Two qubits with YY coupling, and two modes with transverse and quadrature coupling

With Pauli matrices X, Y, Z and untruncated oscillators a and b, in units of a's quantum,
H = 0.25(Z₁ + Z₂) + 0.5Y₁Y₂ + a†a + 1.5b†b + 0.4X₂(a + a†) + [0.6i(Y₁ − Y₂)b† + h.c.].
Bound the ground energy E from below, by sums of squares and by constraints on the ground state's moments.

Bounds are rounded outwards (lower ones down, upper ones up). Gaps and percentages come from the printed numbers, unless stated otherwise.

H is real and commutes with Z₁Z₂(−1)^(a†a + b†b). A Ritz state with up to 10 quanta gives E ≤ −1.57887434, which is S ≈ 0.872 below the uncoupled level at −0.707. Dropping the squares A†A with A = 0.4X₂ + a and 1.5A†A with A = 0.4i(Y₁ − Y₂) + b leaves −0.64 + 0.25(Z₁ + Z₂) + 0.98Y₁Y₂, so E ≥ −1.7402, a gap of 0.19 S.

Any other squares A†A may be dropped too, if what remains acts on the qubits alone. Letting A combine a, a†, b, b† and qubit operators of the same symmetry gives −1.6053, closing 84% of that gap. Further terms in A, the best pair first, with the runners-up in brackets:
Z₁Z₂b and Z₁Z₂b†: −1.5932, 91% closed (in their place, the pair with Z₂a would reach about −1.5944 and that with X₁X₂b −1.5949).
Z₂a and Z₂a†: −1.5858, 96% closed (in their place, the pair with Z₂b would reach about −1.5872 and that with Z₁a −1.5874).
Y₁Y₂b and Y₁Y₂b†: −1.5828, 98% closed (in their place, the pair with Z₁a would reach about −1.5845 and that with Z₁Z₂a −1.5849).

Pruned and rounded, such a certificate is H = R + Σ Qᵢⱼvᵢ†vⱼ, with Q positive semidefinite and given by its lower triangle:
v = (iY₁, X₂, iY₂, X₁Z₂, iY₁Z₂, a, a†, b, b†),
Q = [0.243; 0.031, 0.527; −0.242, −0.108, 0.264; 0.004, −0.109, 0.004, 0.049; 0.015, 0.488, −0.086, −0.123, 0.482; 0.026, 0.278, −0.046, 0.032, 0.123, 0.963; 0.026, 0.122, −0.046, −0.032, 0.123, 0, 0.037; 0.596, 0.021, −0.586, 0.012, −0.007, 0.002, 0.055, 1.486; −0.004, −0.021, 0.014, −0.012, −0.007, −0.055, −0.002, 0, 0.014].
Expanding reproduces H's terms with oscillators, for example:
X₂a: 0.278 + 0.122 = 0.4
iY₁b: −0.596 − 0.004 = −0.6
iY₂b: 0.586 + 0.014 = 0.6
a†a: 0.963 + 0.037 = 1
b†b: 1.486 + 0.014 = 1.5
iY₁a: −0.026 + 0.026 = 0
iY₂a: 0.046 − 0.046 = 0
X₂b: 0.021 − 0.021 = 0
X₁Z₂a: 0.032 − 0.032 = 0
iY₁Z₂a: −0.123 + 0.123 = 0
What remains is R = −1.616 + 0.004(Z₁ + Z₂) − 0.008(X₁X₂ − Y₁Y₂ − Z₁Z₂), whose lowest eigenvalue gives E ≥ −1.626. This short version closes 71% of the first gap.

Allowing every A that is linear in the oscillators is the same as minimizing ⟨H⟩ over moments of degree 2 with all ⟨A†A⟩ ≥ 0, and gives −1.5805. An eigenstate also has ⟨[H, O]⟩ = 0, which that optimum violates. Of the most violated cases, these four gain most, with shares from unrounded bounds:
[H, X₂a] = −0.4 − X₂a + 0.5iY₂a − iY₁Z₂a + 1.2(Z₂ab − Z₂b†a) has the mean 0.013. Imposed alone, it closes 3.1% of what is left.
[H, iY₁Z₂b] = 0.6Z₂ + 0.6iY₁X₂ − X₂b + 0.5X₁Z₂b − 1.5iY₁Z₂b + 0.8(Y₁Y₂ab + Y₁Y₂a†b) − 1.2i(Y₁X₂b² − Y₁X₂b†b) has the mean 0.017. Imposed alone, it closes 2.7% of what is left.
[H, iY₁Z₂a] = 0.4Y₁Y₂ − X₂a + 0.5X₁Z₂a − iY₁Z₂a + 0.8(Y₁Y₂a² + Y₁Y₂a†a) − 1.2i(Y₁X₂ab − Y₁X₂b†a) has the mean 0.011. Imposed alone, it closes 1.8% of what is left.
[H, iY₁b] = 0.6 − 0.6Y₁Y₂ + 0.5X₁b − 1.5iY₁b has the mean −0.0060. Imposed alone, it closes 1.4% of what is left.
A ground state has ⟨O†[H, O]⟩ ≥ 0 as well, since O cannot lower its energy. The cases that limit the fourth moments are
O = a²: ⟨0.8X₂a†²a + 2a†²a²⟩ ≤ 0.
O = ab: ⟨0.6i(Y₁a†b†a − Y₂a†b†a) + 0.4X₂a†b†b + 2.5a†b†ab⟩ ≤ 0.
O = b²: ⟨1.2i(Y₁b†²b − Y₂b†²b) + 3b†²b²⟩ ≤ 0.

In the table O runs over the products whose commutator fits the degree, and ⟨Oᵢ†[H, Oⱼ]⟩ is a positive matrix.
constraints | moments | lower bound | gap/S | time
degree 2: squares | 65 | −1.5805 | 0.0019 | 20 ms
and [H, O] | 65 | −1.57948 | 6.9e-4 | 20 ms
and O†[H, O] | 65 | −1.57948 | 6.9e-4 | 50 ms
degree 4: squares alone | 291 | −1.5805 | 0.0019 | 0.2 s
and O†[H, O] for O = a², ab, b² | 291 | −1.578917 | 4.9e-5 | 0.2 s
and [H, O] | 291 | −1.5788837 | 1.1e-5 | 0.3 s
and O†[H, O] | 291 | −1.57887435* | 1.1e-8 | 1 s
*Proved, but the solver was too inaccurate to tell whether these constraints give more.
Squares of degree 4 alone gain nothing, as their quartic terms cannot cancel. The solver's residuals are bounded with the ground state's ‖aᵏψ‖ ≤ 0.4ᵏ and ‖bᵏψ‖ ≤ 0.8ᵏ, which follow from taking those powers for O. Maximizing ⟨H⟩ under the last row's constraints gives E ≤ −1.5788723 with no trial state.

With ⟨H⟩ held below the Ritz bound, the sixth row encloses these moments of the equal mixture of ground states:
moment | first row's optimum (uncertified) | proved
⟨Z₁⟩ | −0.301 | [−0.2964, −0.2961]
⟨Z₂⟩ | −0.282 | [−0.2807, −0.2804]
⟨Y₁Y₂⟩ | −0.905 | [−0.9040, −0.9039]
⟨X₂a⟩ | −0.123 | [−0.1220, −0.1219]
⟨iY₁b⟩ | 0.736 | [0.7324, 0.7326]
⟨iY₂b⟩ | −0.720 | [−0.7187, −0.7186]
⟨a²⟩ | 0.049 | [0.0487, 0.0488]
⟨a†a⟩ | 0.018 | [0.0175, 0.0176]
⟨b†b⟩ | 0.564 | [0.5590, 0.5592]